Certified correlations of the spin-(½, 2) XX chain

Each cell n ∈ ℤ has spins aₙ and bₙ of lengths ½ and 2 (ħ = 1), and

H = Σₙ [aˣₙbˣₙ + aʸₙbʸₙ + bˣₙaˣₙ₊₁ + bʸₙaʸₙ₊₁].

Bound the mean of O = aˣₙaˣₙ₊₁ + aʸₙaʸₙ₊₁, averaged over n, in every ground state, and then other correlations.

Bounds are rounded outwards (lower ones down, upper ones up). Widths come from the printed bounds.

The spectrum of O runs from −0.5 to 0.5. A matrix-product state of bond dimension χ = 48 has energy at most U = −2.1681 per cell. A ground state of H is a trial state for H + tΣₙO, so if that operator's energy is at least L(t), then t⟨O⟩ ≥ L(t) − U.

For t = 1, that operator is the sum of the translates of

K = 0.65 (aˣ₂bˣ₂ + aʸ₂bʸ₂) + 0.35 (aˣ₃bˣ₃ + aʸ₃bʸ₃) + 0.35 (bˣ₁aˣ₂ + bʸ₁aʸ₂) + 0.65 (bˣ₂aˣ₃ + bʸ₂aʸ₃) + aˣ₂aˣ₃ + aʸ₂aʸ₃.

The lowest sectors of K begin at −1.9875 for total Sᶻ = 0, −1.971 for ±1 and −1.920 for ±2. So ⟨O⟩ ≥ (−1.988 + 2.1681)/1 ≥ 0.180.

For t = −2, take

K = 0.75 (aˣ₂bˣ₂ + aʸ₂bʸ₂) + 0.25 (aˣ₃bˣ₃ + aʸ₃bʸ₃) + 0.75 (bˣ₁aˣ₂ + bʸ₁aʸ₂) + 0.25 (bˣ₂aˣ₃ + bʸ₂aʸ₃) − 0.75 (aˣ₁aˣ₂ + aʸ₁aʸ₂) − 1.25 (aˣ₂aˣ₃ + aʸ₂aʸ₃).

The lowest sectors of K begin at −2.7115 for total Sᶻ = ±½, −2.678 for ±3/2 and −2.604 for ±5/2. So ⟨O⟩ ≤ (−2.712 + 2.1681)/(−2) ≤ 0.272.

Averaged over translations, any state's density matrix on the consecutive sites a₁, b₁, a₂, b₂, a₃, b₃ (written a₁…b₃) has equal marginals on its first and last four spins. Minimizing the energy over all such matrices, at round values of t picked with hindsight from the optimization below, gives:

t | L(t) | ⟨O⟩
−5 | −3.550 | ≤ 0.277
−2 | −2.701 | ≤ 0.267
−1 | −2.440 | ≤ 0.272
0.5 | −2.080 | ≥ 0.176
1 | −1.971 | ≥ 0.197
2 | −1.779 | ≥ 0.194

With t optimized for each side, and shown rounded, the interval closes as follows. Each row rests on separate certificates, which are not printed. Widths are fractions of the operator's spectral range.

best cluster tried of each length, by L(0) | L(0) | best t (lower, upper) | ⟨O⟩ | width | time
a₁…b₂ | −2.237 | 1.9, −2.2 | 0.187 to 0.312 | 13% | 0.2 s
b₁…b₃ | −2.202 | 1.4, −1.43 | 0.196 to 0.278 | 8.2% | 1 s
a₁…b₃ | −2.195 | 1.33, −1.8 | 0.199 to 0.267 | 6.8% | 6 s

Without any U, a₁…b₃ allows −0.354 to 0.354; with U = −1.99999 (χ = 1), 0.121 to 0.308; with U = −2.155 (χ = 2), 0.190 to 0.273.

The same method bounds other means. The last two columns, from the density matrix that gives L(0) and from the trial state, are uncertified.

operator | spectral range | proved on a₁…b₃ | width | at L(0) | trial state
aˣₙbˣₙ + aʸₙbʸₙ | 2.45 | −1.154 to −1.012 | 5.8% | −1.096 | −1.084
(bᶻₙ)² | 4 | 0.545 to 1.040 | 12% | 0.757 | 0.798
aᶻₙbᶻₙ | 2 | −0.184 to −0.054 | 6.5% | −0.120 | −0.120
aᶻₙaᶻₙ₊₁ | 0.5 | −0.027 to 0.029 | 11% | 0.0002 | 0.000
aˣₙaˣₙ₊₁ + aʸₙaʸₙ₊₁ | 1 | 0.199 to 0.267 | 6.8% | 0.236 | 0.229
bᶻₙbᶻₙ₊₁ | 8 | −0.424 to −0.083 | 4.3% | −0.245 | −0.166
bˣₙbˣₙ₊₁ + bʸₙbʸₙ₊₁ | 9.38 | 3.803 to 4.290 | 5.2% | 4.169 | 4.006
aᶻₙbᶻₙ₊₁ | 2 | −0.069 to 0.059 | 6.4% | −0.006 | −0.003
aˣₙbˣₙ₊₁ + aʸₙbʸₙ₊₁ | 2.45 | −1.053 to −0.815 | 9.7% | −0.958 | −0.895

These averages over n have consequences. The spins aₙ and bₙ are entangled for at least some n, as −1.012 < −1, the limit for separable states. The signs of ⟨aᶻₙaᶻₙ₊₁⟩ and ⟨aᶻₙbᶻₙ₊₁⟩ stay open.